Band minimum with Rashba spin–orbit coupling, in a square lattice with plane group p4gm

A spin-½ particle in the infinite plane has H = p² + 0.8 p₁σy − 0.8 p₂σx + V, where p₁ and p₂ are the components of −i∇ along ∇x and across it (on the side of ∇y), and

V = −2 C₁ + 0.6 C₂ + C₃ + C₄
C₁ = cos x cos y
C₂ = cos 2x + cos 2y
C₃ = sin 2x sin y − sin x sin 2y
C₄ = cos 3x cos y + cos x cos 3y

Lengths are in units of a/2π and energies of (2πħ/a)²/2m, for a square of side a. Reciprocal vectors G = (h, j) have integer entries, and |G|² = h² + j². Bound its least energy E₁ over all Bloch vectors.

Bounds are rounded outwards (lower ones down, upper ones up), and squared distances are rounded up. Percentages come from the printed numbers.

Term by term V ≥ −(2×1 + 0.6×2 + 1×2 + 1×2) = −7.2, and subdividing the cell proves V ≥ v = −2.34. First bound E₀, the least energy of p² + V, whose eigenfunction is positive and so fully symmetric.

function | t = p² | mean square
f₁ = 1 | 0 | 1
f₂ = cos x cos y | 2 | 1/4
f₃ = cos 2x + cos 2y | 4 | 1
f₄ = sin 2x sin y − sin x sin 2y | 5 | 1/2
f₅ = cos 2x cos 2y | 8 | 1/4
f₆ = cos 3x cos y + cos x cos 3y | 10 | 1/2
f₇ = sin 3x sin 2y − sin 2x sin 3y | 13 | 1/2
f₈ = cos 4x + cos 4y | 16 | 1
f₉ = cos 4x cos 2y + cos 2x cos 4y | 20 | 1/2

C₁f₁ = f₂
C₂f₁ = f₃
C₃f₁ = f₄
C₄f₁ = f₆
Vf₁ = −2 f₂ + 0.6 f₃ + f₄ + f₆
C₁f₂ = (1/4) f₁ + (1/4) f₃ + (1/4) f₅
C₂f₂ = f₂ + (1/2) f₆
C₃f₂ = −(1/4) f₄ + (1/4) f₇
C₄f₂ = (1/4) f₃ + (1/2) f₅ + (1/4) f₈ + (1/4) f₉
Vf₂ = −0.5 f₁ + 0.6 f₂ − 0.25 f₃ − 0.25 f₄ + 0.3 f₆ + 0.25 f₇ + 0.25 f₈ + 0.25 f₉

Orthogonal to f₁ and f₂, p² + V ≥ t + v ≥ 4 − 2.34 = 1.66. So E = −0.602 is a lower bound if the Schur complement of p² + V − E on f₁ and f₂ is nonnegative. Each other function lowers that by at most the product of its couplings over t + v − E, which leaves [[a, b], [b, c]], with
a = 0.602 − 0.36/2.262 − 0.5/3.262 − 0.5/8.262 ≥ 0.229
c = 0.8005 − 0.0625/2.262 − 0.03125/3.262 − 0.045/8.262 − 0.03125/11.262 − 0.0625/14.262 − 0.03125/18.262 ≥ 0.7489
|b| = |−0.5 + 0.15/2.262 + 0.125/3.262 − 0.15/8.262| ≤ 0.4136
As a > 0 and ac ≥ b², E₀ ≥ −0.602. From above, f₁ + u f₂ has energy (−u + 0.65 u²)/(1 + 0.25 u²), and u = 0.68 gives E₀ ≤ −0.340. More functions give −0.5029 ≤ E₀ ≤ −0.5028.

Without V the least energy is min [p² − 0.8 |p|] = −0.16, so E₁ ≥ −2.500. Multiplying the minimizing spinor plane wave by that eigenfunction gives E₁ ≤ E₀ − 0.16 ≤ −0.662. Completing squares, H = (p₁ + 0.4σy)² + (p₂ − 0.4σx)² − 0.32 + V. A gauge field, even a matrix one, can't bring the kinetic energy below that of the spinor's modulus, so this diamagnetic inequality gives E₁ ≥ E₀ − 0.32 ≥ −0.823. Or give a share s of p² to the spin terms and the rest to V, and add the two parts' least energies. These rows include the best of s = 0.1, 0.2, …, 0.9:

s | spin part ≥ | lattice part ≥ | E₁ ≥
0.3 | −0.534 | −0.623 | −1.157
0.5 | −0.320 | −0.741 | −1.061
0.7 | −0.229 | −0.926 | −1.155

V's symmetries, with the spin turned to match, and time reversal leave 1/8 of the zone, a triangle with corners Γ = (0, 0), X = (1/2, 0) and M = (1/2, 1/2). Keep 354 spinor waves, and use H ≥ p² − 0.8 |p| − 2.34 on the rest, with |p| ≥ |G| − max |k|, in a Schur complement at energy 0.5, to get a lower matrix. Cut the domain into cells, and let μ be the lower matrix's least eigenvalue at k, which is at most the lowest band there. For any point c, μ − |k − c|² is concave in k, so its least value at the corners bounds the whole cell. With rounded entries, eight triangles give E₁ ≥ −0.714:

corners | μ there | c | squared distance to c | least difference
Γ, (1/4, 0), (1/4, 1/4) | −0.578, −0.682, −0.692 | (0.25, 0.14) | 0.083, 0.020, 0.013 | −0.705
(1/4, 0), (3/8, 0), (3/8, 1/8) | −0.682, −0.704, −0.702 | (0.38, 0.05) | 0.020, 0.003, 0.006 | −0.708
(1/4, 0), (3/8, 1/8), (1/4, 1/4) | −0.682, −0.702, −0.692 | (0.31, 0.14) | 0.024, 0.005, 0.016 | −0.708
(1/4, 1/4), (3/8, 1/8), (1/2, 1/4) | −0.692, −0.702, −0.685 | (0.36, 0.2) | 0.015, 0.006, 0.023 | −0.708
(1/4, 1/4), (1/2, 1/4), M | −0.692, −0.685, −0.611 | (0.36, 0.25) | 0.013, 0.020, 0.083 | −0.705
(3/8, 0), X, (3/8, 1/8) | −0.704, −0.706, −0.702 | (0.45, 0.05) | 0.009, 0.005, 0.012 | −0.714
(3/8, 1/8), X, (1/2, 1/8) | −0.702, −0.706, −0.701 | (0.45, 0.05) | 0.012, 0.005, 0.009 | −0.714
(3/8, 1/8), (1/2, 1/8), (1/2, 1/4) | −0.702, −0.701, −0.685 | (0.43, 0.12) | 0.004, 0.005, 0.022 | −0.707

Ritz's value at about (0.445, 0), found by the bisection below, gives E₁ ≤ −0.707151. The slack is the distance to the best upper bound, as a share of E₀ − E₁ ≈ 0.204. Now bisect the worst cell repeatedly, each half keeping its parent's bound if that is better. Here the corner values and distances aren't rounded.

method | E₁ ≥ | slack | time
diamagnetic | −0.823 | 57% | –
sharing, s = 0.5 | −1.061 | 173% | –
one triangle | −0.745 | 19% | 0.2 s
eight triangles | −0.7112 | 2.0% | 1.8 s
30 triangles | −0.707163 | 0.0059% | 7.5 s

So −0.707163 ≤ E₁ ≤ −0.707151. At Γ the band is at least −0.578, so the minimum isn't there. The spin terms gain between 1.27 and 1.28 times what they do without V. At other couplings:

spin–orbit terms times | E₀ − E₁ | without V | a near-best k
0.5 | [0.047, 0.048] | 0.040 | (0.20, 0)
1 | [0.204, 0.205] | 0.160 | (0.45, 0)
1.5 | [0.498, 0.499] | 0.360 | (0.28, 0)